One electron in CH₄⁹⁺, with neighbouring nuclei 0.8 bohr apart

Nuclei of charges 6, 1, 1, 1 and 1 are fixed with the last four 0.8 bohr from the first, in tetrahedral directions. In atomic units and in the continuum, an electron has h = −∇²/2 − Σ Zₖ/rₖ. Bound its lowest level E.

Final and intermediate bounds are rounded outwards (lower ones down, upper ones up), with their coefficients rounded in the safe direction and distances between nuclei down. Gaps come from the printed bounds.

1. The united atom. With kinetic shares 3/5, 1/10, 1/10, 1/10, 1/10, h is an average of atoms of charge 10, so E ≥ −10²/2 = −50.

2. One function on each nucleus. With K = (κ² − ∇²)/2, each 1/rₖ is K/κ on e^(−κrₖ) and at most K/(2κ) on its K-orthogonal complement (Coulomb Sturmians). In K's inner product their normalized overlap is S = (1 + κd)e^(−κd) at distance d. So h's nth level is at least −κ²/2 if Σ Zₖ + λₙ ≤ 2κ, where λₙ is the nth largest eigenvalue of SₖₗZₗ.
At κ = 8.01, S is at most 0.0123 (d = 0.8) and 0.0004 (d = 0.8√(8/3)), and λ₁ is at most the largest row sum with the weights 1, 0.015, 0.015, 0.015, 0.015:
nucleus 1: 6 + 0.06·0.0123 ≤ 6.001
nuclei 2, 3, 4 and 5: 1 + (6·0.0123 + 0.045·0.0004)/0.015 ≤ 5.922
As 10 + 6.001 ≤ 2·8.01, E ≥ −8.01²/2 ≥ −32.09.

3. A ball around each nucleus. For any vector field F, −∇² ≥ div F − F². Take F outward, of size Z(1 − x²) with x = r/a, in disjoint balls of radius a, and zero outside. In a ball that leaves the potential −W, with W ≤ Z²(1 − x²)²/2 + 2Zx/a + Σ Zₖ/(dₖ − ax), summed over the other nuclei at distances dₖ. That sum is convex, so it lies below its chord. The resulting quartic is convex for x ≥ 0.6, and below that x² − x⁴/2 ≥ 0.82x². Outside the balls the attraction is harmonic, so it peaks on a surface, where it's below W. Hence E ≥ −max W.
Nucleus 1, a = 0.52: the chord runs from 4/0.8 = 5 to 4/0.28 ≤ 14.29, so
W ≤ 23 + 32.37x − 36x² + 18x⁴ ≤ max(23 + 32.37²/(4·29.52), 37.37) = 37.37.
Nuclei 2, 3, 4 and 5, a = 0.28: the chord runs from 6/0.8 + 3/1.306 ≤ 9.798 to 6/0.52 + 3/1.026 ≤ 14.47, so
W ≤ 10.298 + 11.82x − x² + x⁴/2 ≤ max(10.298 + 0.6·11.82 − 0.36·0.82, 21.618) ≤ 21.62.
So E ≥ −37.37.

4. A trial state. Put e^(−s) at nucleus 1, with s = 6r. Its kinetic energy is (1/2)·6², and its potential is 6·v(s), with v = 1/s − (1/s + 1)e^(−2s).
Charge 6 at the centre: v = 1.
Charge 4 at distance 0.8: s = 4.8 and v ≥ 0.20825.
So E ≤ (1/2)·6² − 6·(6 + 4·0.20825) ≤ −22.99.

Result: −32.09 ≤ E ≤ −22.99. Relative to the trial state's total binding, 22.99, the gaps are 117% (united atom), 39.6% (Sturmians) and 62.5% (balls). The nuclei repel by 24/0.8 + 6/(0.8√(8/3)) ≥ 34.59, so the total is at least 2.5, above the −18 of separated nuclei.

Second case. Nuclei of charges 6, 1, 1, 1 and 1 are fixed with the last four 1.65 bohr from the first, in tetrahedral directions.

1. The united atom. As in the last case.

2. A ball around each nucleus.
Nucleus 1, a = 1.0725: the chord runs from 4/1.65 ≤ 2.425 to 4/0.5775 ≤ 6.927, so
W ≤ 20.425 + 15.70x − 36x² + 18x⁴ ≤ max(20.425 + 15.70²/(4·29.52), 18.125) ≤ 22.52.
Nuclei 2, 3, 4 and 5, a = 0.5775: the chord runs from 6/1.65 + 3/2.694 ≤ 4.750 to 6/1.0725 + 3/2.1165 ≤ 7.012, so
W ≤ 5.25 + 5.726x − x² + x⁴/2 ≤ max(5.25 + 0.6·5.726 − 0.36·0.82, 10.476) ≤ 10.48.
So E ≥ −22.52.

3. A trial state. Put e^(−s) at nucleus 1, with s = 6r. Its kinetic energy is (1/2)·6², and its potential is 6·v(s), with v = 1/s − (1/s + 1)e^(−2s).
Charge 6 at the centre: v = 1.
Charge 4 at distance 1.65: s = 9.9 and v ≥ 0.10101.
So E ≤ (1/2)·6² − 6·(6 + 4·0.10101) ≤ −20.42.

Result: −22.52 ≤ E ≤ −20.42. Relative to the trial state's total binding, 20.42, the gaps are 145% (united atom) and 10.3% (balls). The nuclei repel by 24/1.65 + 6/(1.65√(8/3)) ≥ 16.77, so the total is at least −5.75, above the −18 of separated nuclei.

Third case. Nuclei of charges 6, 1, 1, 1 and 1 are fixed with the last four 3 bohr from the first, in tetrahedral directions.

1. The united atom. As in the last case.

2. A ball around each nucleus.
Nucleus 1, a = 1.95: the chord runs from 4/3 ≤ 1.334 to 4/1.05 ≤ 3.810, so
W ≤ 19.334 + 8.630x − 36x² + 18x⁴ ≤ max(19.334 + 8.630²/(4·29.52), 9.964) ≤ 19.97.
Nuclei 2, 3, 4 and 5, a = 1.05: the chord runs from 6/3 + 3/4.898 ≤ 2.613 to 6/1.95 + 3/3.848 ≤ 3.857, so
W ≤ 3.113 + 3.149x − x² + x⁴/2 ≤ max(3.113 + 0.6·3.149 − 0.36·0.82, 5.762) ≤ 5.77.
So E ≥ −19.97.

3. A trial state. Put e^(−s) at nucleus 1, with s = 6r. Its kinetic energy is (1/2)·6², and its potential is 6·v(s), with v = 1/s − (1/s + 1)e^(−2s).
Charge 6 at the centre: v = 1.
Charge 4 at distance 3: s = 18 and v ≥ 0.055555.
So E ≤ (1/2)·6² − 6·(6 + 4·0.055555) ≤ −19.33.

Result: −19.97 ≤ E ≤ −19.33. Relative to the trial state's total binding, 19.33, the gaps are 159% (united atom) and 3.3% (balls). The nuclei repel by 24/3 + 6/(3√(8/3)) ≥ 9.22, so the total is at least −10.75, above the −18 of separated nuclei.